Spectral gap of a quantum graph with 14 vertices and 19 wires

The wires are AB, AJ, AL, BH, CE, DF, DJ, EF, EI, FG, FH, GI, GK, HJ, IM, JK, KN of length 1; BC, CD of length 2. The Hamiltonian is −d²/dx², with ψ continuous and outgoing slopes that add up to zero at each vertex, so λ₁ = 0. Bound the gap λ₂. How far does it rise when two vertices are merged?

Bounds are rounded outwards (lower ones down, upper ones up). Percentages and ratios come from the printed bounds.

Cutting AL, IM or KN disconnects the graph, so rearrangement compares it only with an interval of the same length 21 (Nicaise): λ₂ ≥ π²/441 ≥ 0.0223.

From above, take ψ linear on each wire, with A = −8, B = −6, C = 0, D = 0, E = 4, F = 2, G = 5, H = −3, I = 8, J = −3, K = 2, L = −10, M = 10, N = 2.

wire | ℓ | ∫ψ′² | ∫ψ | ∫ψ²
AB | 1 | 4 | −7 | 148/3
AJ | 1 | 25 | −11/2 | 97/3
AL | 1 | 4 | −9 | 244/3
BC | 2 | 18 | −6 | 24
BH | 1 | 9 | −9/2 | 21
CD | 2 | 0 | 0 | 0
CE | 1 | 16 | 2 | 16/3
DF | 1 | 4 | 1 | 4/3
DJ | 1 | 9 | −3/2 | 3
EF | 1 | 4 | 3 | 28/3
EI | 1 | 16 | 6 | 112/3
FG | 1 | 9 | 7/2 | 13
FH | 1 | 25 | −1/2 | 7/3
GI | 1 | 9 | 13/2 | 43
GK | 1 | 9 | 7/2 | 13
HJ | 1 | 0 | −3 | 9
IM | 1 | 4 | 9 | 244/3
JK | 1 | 25 | −1/2 | 7/3
KN | 1 | 0 | 2 | 4
all | 21 | 190 | −1 | 1297/3

With its mean removed, λ₂ ≤ 190/(1297/3 − (−1)²/21) = 665/1513 ≤ 0.4396.

On all such functions, ∫ψ′² − 0.42∫ψ² has the diagonal (2.58, 1.94, 1.3, 1.94, 2.58, 3.44, 2.58, 2.58, 2.58, 3.44, 2.58, 0.86, 0.86, 0.86) and the off-diagonals −1.07 for ℓ = 1 and −0.64 for ℓ = 2. Of its pivots 2.58, 1.50, 1.03, 1.54, 1.18, 0.697, 0.937, −15.4, 3.33, 3.91, 2.18, 0.330, 0.069, 0.279, one is negative, so these functions' gap exceeds 0.42. The rest of a general ψ vanishes at the vertices, adds its energy without a cross term, and costs at least π²/4. By Cauchy–Schwarz, 1/λ₂ ≤ 1/0.42 + 4/π², so λ₂ ≥ 0.3589. Dividing the wires into equal elements, the same two arguments give:

length | nodes | lower | upper | width/upper | time
1 | 16 | 0.416 | 0.435 | 4.4% | 3 ms
1/2 | 37 | 0.4189 | 0.4235 | 1.1% | 4 ms
1/4 | 79 | 0.4195 | 0.4207 | 0.29% | 8 ms
1/8 | 163 | 0.41969 | 0.41998 | 0.069% | 30 ms

On a wire of length ℓ, a solution of energy k² is fixed by its end values, which allows an exact count. The number of levels below k² is Σ⌊kℓ/π⌋ plus the number of negative Gaussian pivots of the vertex matrix with diagonal Σ cot kℓ and off-diagonals −1/sin kℓ.

Here every kℓ is below π, so only the pivots count.

k | pivots, A to N | count
0.64787 | 3.96, 2.23, 1.40, 2.15, 1.31, −1.17, 6.30, 12.1, 4.19, 5.44, 3.18, 0.459, 0.022, 0.0013 | 1
0.64788 | 3.96, 2.23, 1.40, 2.15, 1.31, −1.18, 6.30, 12.1, 4.19, 5.44, 3.18, 0.459, 0.022, −0.00045 | 2

The count alone gives 0.419735 ≤ λ₂ ≤ 0.419749, and its lower bound is 19 times the first one.

Merging is one constraint, so the new gap lies between λ₂ and λ₃. The same count gives λ₃ ≤ 0.5740, and is repeated for seven of the 91 pairs, starting where the trial ψ differs most.

merged | trial ψ at its vertices | new λ₂ ≥ | new λ₂ ≤ | change of midpoint
L with M | −10, 10 | 0.56593 | 0.56594 | +35%
K with L | 2, −10 | 0.49859 | 0.49860 | +19%
A with C | −8, 0 | 0.46565 | 0.46566 | +11%
E with J | 4, −3 | 0.47890 | 0.47891 | +14%
F with H | 2, −3 | 0.49898 | 0.49899 | +19%
C with H | 0, −3 | 0.43058 | 0.43059 | +2.6%
D with F | 0, 2 | 0.43596 | 0.43597 | +3.9%

Among these, the largest rise is 35%, for L with M.